Torsional levels of 2-iodo-1,3-butadiene

Let φ be the C–C–C–C dihedral angle of 2-iodo-1,3-butadiene (SMILES C=CC(=C)I). In cm⁻¹, on 2π-periodic functions,

H = −(d/dφ)F(d/dφ) + V, F = 1.48 − 0.17 cos φ + 0.33 cos 2φ − 0.03 cos 3φ,
V = 1118 + 176 cos φ − 503 cos 2φ + 491 cos 3φ + 84 cos 4φ + 32 cos 5φ.

V was fitted to MP2/def2-TZVP energies along a relaxed scan (rms error 10 cm⁻¹), and F to the inverse reduced moment of inertia; the rounded numbers define H. Let E₀ < E₁ < … be the levels whose states are even in φ. Bound the ground level E₀ and the spacings above it, and find what they prove about the shape of 2-iodo-1,3-butadiene. All claims are about this model, not about experiment.

Bounds, including derived ones, the tabulated min U and any figure marked "at least", are rounded outwards (lower ones down, upper ones up). Percentages come from the printed numbers.

Between 0° and 180°, V peaks at 0° (1398.0) and 105° (1866.5). The well at 46° has V = 788.41 and V″ = 4932.3, so its harmonic quantum is √(2·1.3765·4932.3) = 116.53 and its harmonic ground level 846.68. The well at 180° has V = 0.00 and V″ = 6063.0, so its harmonic quantum is √(2·2.0100·6063.0) = 156.12 and its harmonic ground level 78.06.

For any S(φ), Barta's inequality with exp S gives E₀ ≥ min U, where U = V − (FS′)′ − FS′². A cosine series S makes U a polynomial in cos φ, whose minimum is checked by Sturm's theorem.

S = −29.9 cos φ gives U ≈ 530.2 + 168.0 cos φ + 15.2 cos 2φ + 451.6 cos 3φ + 159.5 cos 4φ + 25.3 cos 5φ, with the minima 65.0 at 55° and 60.1 at 180°.

S = −32.6 cos φ + 1.34 cos 2φ gives a U with the minima 76.187 at 57° and 76.184 at 174°.

S = −34.19142 cos φ + 2.29441 cos 2φ + 0.592764 cos 3φ gives a U with the minima 76.44938 at 65°, 76.44871 at 169° and 76.44871 at 180°.

cosines in S | best min U found | distance to the upper bound 76.452371, relative to the zero-point energy 76.5 | time
1 | 60.0 | 22% | 90 ms
2 | 76.18 | 0.36% | 100 ms
3 | 76.4487 | 0.0048% | 200 ms
4 | 76.452345 | 3.4×10⁻⁵% | 300 ms

Excited levels need another argument. Keep cos mφ for m ≤ M. Within the omitted waves H ≥ 1.14m², and only the first 5 of them couple back, so a finite matrix bounds every level from below. That floor passes E₃ only from m ≈ √(845.5/1.14) = 27.2. The upper ends are Ritz values, and the results after this table use M = 42. Rows that would repeat the one above are left out.

M | E₀ | E₃ | time
6 | [−181, 139] | [113, 1137] | 7 ms
12 | [−14, 80] | [216, 913] | 10 ms
18 | [76.32, 76.48] | [391, 846] | 20 ms
24 | [76.45228, 76.45242] | [660, 846] | 20 ms
30 | [76.452370, 76.452371] | [845.483664, 845.483668] | 30 ms
36 | [76.452370, 76.452371] | [845.483667, 845.483668] | 40 ms

In this table Barta's bound with 4 cosines is passed at M = 30. The lowest harmonic level, 78.06, is too high by at least 1.6.

With E₁ in [374.4571, 374.4572], the spacing E₁ − E₀ is 298.00 to 298.01. The same truncation works in the other sector, where the bounds are subtracted before rounding. Among sin mφ, the lowest level is 151.39 to 151.40 above E₀. E₀ is about 1321.5 below the lowest peak, at 0°.

Which levels belong to the well at 46°? A Ritz vector's residual, over the certified distance to the neighbouring levels, bounds the error in any probability (Davis–Kahan), here by 3×10⁻⁷. The weights from 0° to 105°, with its symmetric images, are:

level | energy | weight
E₀ | [76.452370, 76.452371] | ≤ 0.001
E₁ | [374.4571, 374.4572] | ≤ 0.001
E₂ | [653.0889, 653.0890] | ≤ 0.001
E₃ | [845.483667, 845.483668] | ≥ 0.999

So E₃ is the first of these levels to lie mostly in that range, and it is below the well's rim, 1866.5. That conformer of 2-iodo-1,3-butadiene is 769.03 to 769.04 cm⁻¹ above the ground level. Against the well at 180°, the minima alone would say 788.41, and the harmonic levels 768.62.

Gaps and ratios use the printed bounds unless stated. Intermediate decimals and uncertified values are each rounded from full precision, but the harmonic levels and the differences between wells use the printed ones.